A lower bound worked in full for cyclopentadienone (C₅H₄O) with C1–O at 1.4 Å, (4e, 4o)

The model geometry is planar C2v, with these bond lengths in Å: C1–O 1.20; C1–C2, C1–C5 1.50; C2–C3, C4–C5 1.33; C3–C4 1.48; C2–H1, C5–H4 1.07; C3–H2, C4–H3 1.08. Angles: C5–C1–C2 105°, H1–C2–C1 123°, H2–C3–C2 128°. From there C1–O is set to 1.4 Å, the pieces moving rigidly. H is the Coulomb Hamiltonian of 4 electrons in the 4 natural orbitals of a ¹A₁ CASSCF/6-31G solution, with 19 inner orbitals (10 a₁, 1 a₂, 1 b₁, 7 b₂) kept full.

Orbitals (C2v labels; main atomic weights):
1 (a₁): σ(C1–O); O 2p 63%, C1 2p 27%
2 (b₁): π(C1–O); O 2p 62%, C1 2p 34%
3 (b₁): π*(C1–O); C1 2p 52%, O 2p 37%
4 (a₁): σ*(C1–O); C1 2p 33%, O 2p 31%, C1 2s 21%

With E_pq = Σ_σ a†_pσ a_qσ, and leaving out the constant energy of the nuclei and inner orbitals, H = Σ h_pq E_pq + ½ Σ (pq|rs)(E_pq E_rs − δ_qr E_ps). The integrals below, rounded to whole millihartrees (mEh), define this finite model, whose lower bounds say nothing about the continuum. Those not related to them by permutation symmetry are zero.
h₁₁ = −2465, h₂₂ = −2026, h₃₃ = −1726, h₄₄ = −1670, h₁₄ = −223, h₂₃ = −337
(11|11) = 690, (22|22) = 520, (33|33) = 525, (44|44) = 741, (11|22) = 541, (11|33) = 529, (11|44) = 695, (22|33) = 507, (22|44) = 556, (33|44) = 564
(12|12) = 33, (13|13) = 19, (14|14) = 204, (23|23) = 188, (24|24) = 27, (34|34) = 38
(11|14) = 76, (11|23) = 105, (12|13) = 1, (12|24) = 1, (12|34) = 32, (13|24) = 21, (13|34) = −3, (14|22) = 75, (14|23) = 157, (14|33) = 42, (14|44) = 60, (22|23) = 116, (23|33) = 73, (23|44) = 87, (24|34) = −1

Enclose its lowest singlet energy E by a trial state and a certificate short enough to check.

Energy bounds are rounded outwards (lower ones down, upper ones up), and floors on eigenvalues and the certificate's constant are rounded down. Gaps come from the printed energies.

The determinant Φ with occupations |2200⟩ has E₀ = 2h₁₁ + 2h₂₂ + (11|11) + (22|22) + 4(11|22) − 2(12|12) = −5674. These orthogonal functions have its spin:
E₃₂²Φ/2, with coupling to Φ (23|23) = 188, lies −2h₂₂ + 2h₃₃ − (22|22) + (33|33) − 4(11|22) + 4(11|33) + 2(12|12) − 2(13|13) = 585 above it
E₃₂E₄₁Φ, with squared norm 4 and coupling to Φ −2(13|24) + 4(14|23) = 586
E₄₁²Φ/2, with coupling to Φ (14|14) = 204
E₃₁²E₄₂²Φ/4, with coupling to Φ 0
On Φ and these, H − E₀ has the lower triangle [0; 188, 585; 586, 564, 6050; 204, 0, 564, 1713; 0, 204, 586, 188, 2328]. The coefficients 1, −0.23, −0.07, −0.1, 0.04 give E ≤ −5674 − 110.3561/1.0841 ≤ −5775.79. Full CI, which is numerically exact, gives E ≤ −5779.868, so the correlation energy E₀ − E is 105.868 mEh.

On 4 electrons, H is a sum over pairs of K = (h + h′)/3 + v, where h and h′ act on the pair's two electrons and v is their repulsion. A singlet has on average 3 singlet and 3 triplet pairs. Each costs at least K's lowest eigenvalue for its spin (the D condition). The normalized pair 11 has 2×(−2465)/3 + 690 = −953.3, and 12 has (−2465 − 2026)/3 + 541 ± 33. Here are K's blocks, as rounded lower triangles, each with a floor on its eigenvalues that was proved by exact elimination.
Singlet 11, 14, 22, 23, 33, 44: [−953.3; 2.4, −479.3; 33.0, 1.4, −830.7; 1.4, 53.0, 5.2, −555.7; 19.0, −4.2, 188.0, −55.6, −625.7; 204.0, −20.3, 27.0, −1.4, 38.0, −372.3] ≥ −1022.1
Singlet 12, 13, 24, 34: [−923.0; −6.3, −849.0; 1.7, 189.0, −649.0; 178.0, −35.3, −26.3, −530.0] ≥ −992.1
Triplet 12, 13, 24, 34: [−989.0; −8.3, −887.0; 0.3, −125.0, −703.0; −136.0, 29.3, −24.3, −606.0] ≥ −1032.6
Triplet 14, 23: [−887.3; 11.0, −931.7] ≥ −934.3
So E ≥ −3×1022.1 − 3×1032.6 = −6164.1, a gap of 363% of the correlation energy.

Holes give the Q condition. The full shell has the Fock elements F₁₁ = −2465 + 690 + 2×541 − 33 + 2×529 − 19 + 2×695 − 204 = 1499, F₂₂ = −2026 + 520 + 2×541 − 33 + 2×507 − 188 + 2×556 − 27 = 1454, F₃₃ = −1726 + 525 + 2×529 − 19 + 2×507 − 188 + 2×564 − 38 = 1754, F₄₄ = −1670 + 741 + 2×695 − 204 + 2×556 − 27 + 2×564 − 38 = 2432, F₁₄ = 149 and F₂₃ = 236, and the energy tr(h + F) = −748. Its 4 holes have −F for h and the same repulsion, and form 3 singlet and 3 triplet pairs.
Singlet 11, 14, 22, 23, 33, 44: [−309.3; 37.2, −411.3; 33.0, 1.4, −449.3; 1.4, 53.0, 52.8, −374.3; 19.0, −4.2, 188.0, −8.0, −644.3; 204.0, 14.6, 27.0, −1.4, 38.0, −880.3] ≥ −948.9
Singlet 12, 13, 24, 34: [−410.3; 27.3, −536.3; 26.3, 189.0, −712.3; 178.0, −10.7, 7.3, −793.3] ≥ −866.2
Triplet 12, 13, 24, 34: [−476.3; 25.3, −574.3; −24.3, −125.0, −766.3; −136.0, 4.7, 9.3, −869.3] ≥ −912.7
Triplet 14, 23: [−819.3; 11.0, −750.3] ≥ −821.1
So E ≥ −748 − 3×948.9 − 3×912.7 = −6332.8, a gap of 522%.

Subtracting squares first does better. Let γ_pq = ⟨E_pq⟩ and Γ_pq,rs = Σ_στ ⟨a†_pσ a†_qτ a_sτ a_rσ⟩ = Γ_qp,sr = Γ_rs,pq in a real state, so that ⟨H⟩ = Σ h_pq γ_pq + ½ Σ (pr|qs) Γ_pq,rs. ‖B‖² is ⟨B†B⟩ summed over any spin components, P†_pq = a†_p↑a†_q↓ + a†_q↑a†_p↓ (one term if p = q), T†_pq creates a normalized triplet pair, and σ_pq = a†_p σ a_q with Pauli's matrices.
s₁ = ‖E₂₃ + 0.8E₁₄ + 0.37E₃₂ + 0.22E₄₁‖² = 0.0484γ₁₁ + 0.1369γ₂₂ + γ₃₃ + 0.64γ₄₄ + 0.6884Γ₁₄,₄₁ + 1.1369Γ₂₃,₃₂ + 0.352Γ₁₁,₄₄ + 1.032Γ₁₂,₄₃ + 1.7628Γ₁₃,₄₂ + 0.74Γ₂₂,₃₃
s₂ = ‖T†₁₄‖² = 3 − 1.5γ₁₁ − 1.5γ₄₄ + 0.5Γ₁₄,₁₄ − 0.5Γ₁₄,₄₁
s₃ = ‖σ₁₄ + 0.46σ₂₃ − 0.16σ₃₂ − 0.13σ₄₁‖² = 0.0507γ₁₁ + 0.0768γ₂₂ + 0.6348γ₃₃ + 3γ₄₄ − 2.0338Γ₁₄,₁₄ − 1.0169Γ₁₄,₄₁ − 0.4744Γ₂₃,₂₃ − 0.2372Γ₂₃,₃₂ + 0.78Γ₁₁,₄₄ + 0.8792Γ₁₂,₃₄ + 0.4396Γ₁₂,₄₃ − 1.9232Γ₁₃,₂₄ − 0.9616Γ₁₃,₄₂ + 0.4416Γ₂₂,₃₃
s₄ = ‖E₁₄ + 0.14E₃₂ + 0.11E₄₁ − 0.11E₃₃‖² = 0.0121γ₁₁ + 0.0196γ₂₂ + 0.0121γ₃₃ + γ₄₄ − 0.0308γ₂₃ + 1.0121Γ₁₄,₄₁ + 0.0196Γ₂₃,₃₂ + 0.0121Γ₃₃,₃₃ + 0.22Γ₁₁,₄₄ + 0.28Γ₁₂,₄₃ + 0.0308Γ₁₃,₄₂ − 0.2442Γ₁₃,₄₃ − 0.0308Γ₂₃,₃₃
s₅ = ‖P†₂₂ + 0.42P†₂₃ + 0.21P†₃₃‖² = 1.3969 − 1.1764γ₂₂ − 0.2205γ₃₃ − 1.0164γ₂₃ + 0.5Γ₂₂,₂₂ + 0.1764Γ₂₃,₂₃ + 0.1764Γ₂₃,₃₂ + 0.02205Γ₃₃,₃₃ + 0.84Γ₂₂,₂₃ + 0.21Γ₂₂,₃₃ + 0.1764Γ₂₃,₃₃
s₆ = ‖E₁₂ + 0.64E₄₃‖² = γ₂₂ + 0.4096γ₃₃ + Γ₁₂,₂₁ + 0.4096Γ₃₄,₄₃ + 1.28Γ₁₃,₂₄
s₇ = ‖P†₁₁ + 0.19P†₂₂ + 0.12P†₄₄ + 0.08P†₃₃‖² = 1.0569 − γ₁₁ − 0.0361γ₂₂ − 0.0064γ₃₃ − 0.0144γ₄₄ + 0.5Γ₁₁,₁₁ + 0.01805Γ₂₂,₂₂ + 0.0032Γ₃₃,₃₃ + 0.0072Γ₄₄,₄₄ + 0.19Γ₁₁,₂₂ + 0.08Γ₁₁,₃₃ + 0.12Γ₁₁,₄₄ + 0.0152Γ₂₂,₃₃ + 0.0228Γ₂₂,₄₄ + 0.0096Γ₃₃,₄₄
s₈ = ‖E₂₄ + 0.92E₁₃‖² = 0.8464γ₃₃ + γ₄₄ + 0.8464Γ₁₃,₃₁ + Γ₂₄,₄₂ + 1.84Γ₁₄,₃₂
s₉ = ‖E₁₃ − 0.92E₂₄‖² = γ₃₃ + 0.8464γ₄₄ + Γ₁₃,₃₁ + 0.8464Γ₂₄,₄₂ − 1.84Γ₁₄,₃₂
s₁₀ = ‖P†₂₂ + 0.25P†₃₃ − 0.22P†₁₁ + 0.03P†₄₄‖² = 1.1118 − 0.0484γ₁₁ − γ₂₂ − 0.0625γ₃₃ − 0.0009γ₄₄ + 0.0242Γ₁₁,₁₁ + 0.5Γ₂₂,₂₂ + 0.03125Γ₃₃,₃₃ + 0.00045Γ₄₄,₄₄ − 0.22Γ₁₁,₂₂ − 0.055Γ₁₁,₃₃ − 0.0066Γ₁₁,₄₄ + 0.25Γ₂₂,₃₃ + 0.03Γ₂₂,₄₄ + 0.0075Γ₃₃,₄₄

In ⟨H⟩ − 191s₁ − 97.8s₂ − 32s₃ − 316s₄ − 41s₅ − 74s₆ − 157s₇ − 53.8s₈ − 16.4s₉ − s₁₀, these coefficients change:
constant: −3×97.8 − 1.3969×41 − 1.0569×157 − 1.1118×1 ≥ −517.72
γ₁₁: −2465 − 0.0484×191 + 1.5×97.8 − 0.0507×32 − 0.0121×316 + 157 + 0.0484×1 ≈ −2175.94
γ₂₂: −2026 − 0.1369×191 − 0.0768×32 − 0.0196×316 + 1.1764×41 − 74 + 0.0361×157 + 1 ≈ −2079.9
γ₃₃: −1726 − 191 − 0.6348×32 − 0.0121×316 + 0.2205×41 − 0.4096×74 + 0.0064×157 − 0.8464×53.8 − 16.4 + 0.0625×1 ≈ −2023.28
γ₄₄: −1670 − 0.64×191 + 1.5×97.8 − 3×32 − 316 + 0.0144×157 − 53.8 − 0.8464×16.4 + 0.0009×1 ≈ −2122.96
γ₂₃: −674 + 0.0308×316 + 1.0164×41 ≈ −622.59
Γ₁₁,₁₁: 345 − 0.5×157 − 0.0242×1 ≈ 266.48
Γ₁₂,₂₁: 33 − 74 = −41
Γ₁₃,₃₁: 19 − 0.8464×53.8 − 16.4 ≈ −42.94
Γ₁₄,₁₄: 695 − 0.5×97.8 + 2.0338×32 ≈ 711.18
Γ₁₄,₄₁: 204 − 0.6884×191 + 0.5×97.8 + 1.0169×32 − 1.0121×316 ≈ −165.87
Γ₂₂,₂₂: 260 − 0.5×41 − 0.01805×157 − 0.5×1 ≈ 236.17
Γ₂₃,₂₃: 507 + 0.4744×32 − 0.1764×41 ≈ 514.95
Γ₂₃,₃₂: 188 − 1.1369×191 + 0.2372×32 − 0.0196×316 − 0.1764×41 ≈ −34.98
Γ₂₄,₄₂: 27 − 53.8 − 0.8464×16.4 ≈ −40.68
Γ₃₃,₃₃: 262.5 − 0.0121×316 − 0.02205×41 − 0.0032×157 − 0.03125×1 ≈ 257.24
Γ₃₄,₄₃: 38 − 0.4096×74 ≈ 7.69
Γ₄₄,₄₄: 370.5 − 0.0072×157 − 0.00045×1 ≈ 369.37
Γ₁₁,₂₂: 33 − 0.19×157 + 0.22×1 = 3.39
Γ₁₁,₃₃: 19 − 0.08×157 + 0.055×1 ≈ 6.5
Γ₁₁,₄₄: 204 − 0.352×191 − 0.78×32 − 0.22×316 − 0.12×157 + 0.0066×1 ≈ 23.45
Γ₁₂,₃₄: 42 − 0.8792×32 ≈ 13.87
Γ₁₂,₄₃: 314 − 1.032×191 − 0.4396×32 − 0.28×316 ≈ 14.34
Γ₁₃,₂₄: 64 + 1.9232×32 − 1.28×74 ≈ 30.82
Γ₁₃,₄₂: 314 − 1.7628×191 + 0.9616×32 − 0.0308×316 ≈ −1.66
Γ₁₃,₄₃: 84 + 0.2442×316 ≈ 161.17
Γ₁₄,₃₂: 42 − 1.84×53.8 + 1.84×16.4 ≈ −26.82
Γ₂₂,₂₃: 232 − 0.84×41 = 197.56
Γ₂₂,₃₃: 188 − 0.74×191 − 0.4416×32 − 0.21×41 − 0.0152×157 − 0.25×1 ≈ 21.28
Γ₂₂,₄₄: 27 − 0.0228×157 − 0.03×1 ≈ 23.39
Γ₂₃,₃₃: 146 + 0.0308×316 − 0.1764×41 ≈ 148.5
Γ₃₃,₄₄: 38 − 0.0096×157 − 0.0075×1 ≈ 36.49
Sharing each, unrounded, among its equal moments gives new integrals, and a new K.
Singlet 11, 14, 22, 23, 33, 44: [−917.68; 2.36, −887.65; 3.39, 1.41, −914.27; 1.41, 18.59, −7.05, −887.76; 6.50, −4.24, 21.28, −41.74, −834.37; 23.45, −20.27, 23.39, −1.41, 36.49, −676.57] ≥ −920.92
Singlet 12, 13, 24, 34: [−918.61; 2.23, −913.68; 1.67, 14.58, −885.63; 14.10, 3.25, −17.77, −810.39] ≥ −920.90
Triplet 12, 13, 24, 34: [−836.61; 0.23, −827.80; 0.33, 16.24, −804.27; −0.24, −9.25, −15.77, −825.77] ≥ −836.63
Triplet 14, 23: [−555.92; 45.41, −817.79] ≥ −825.45
So E ≥ −517.72 − 3×920.92 − 3×836.63 = −5790.37, a gap of 9.9%, and with the short trial state −5790.37 ≤ E ≤ −5775.79.

What each square buys, with the weights optimized afresh each time:
square | E ≥ with those up to it | E ≥ with all but it
s₁ | −6006 | −6030
s₂ | −5889.0 | −5867.8
s₃ | −5875.5 | −5799.7
s₄ | −5868.6 | −5835.6
s₅ | −5862.5 | −5817.2
s₆ | −5845.1 | −5860.1
s₇ | −5823.3 | −5844.9
s₈ | −5791.8 | −5805.1
s₉ | −5790.2 | −5791.8
s₁₀ | −5790.1 | −5790.2

A semidefinite program over all squares of aa, a†a† and a†a (DQG) certifies −5783.65 (a gap of 3.6%, in 0.02 s). Adding T1 and T2′, the sums of two squares of cubic operators whose three-electron terms cancel, gives −5780.220 (a gap of 0.33%, in 0.05 s).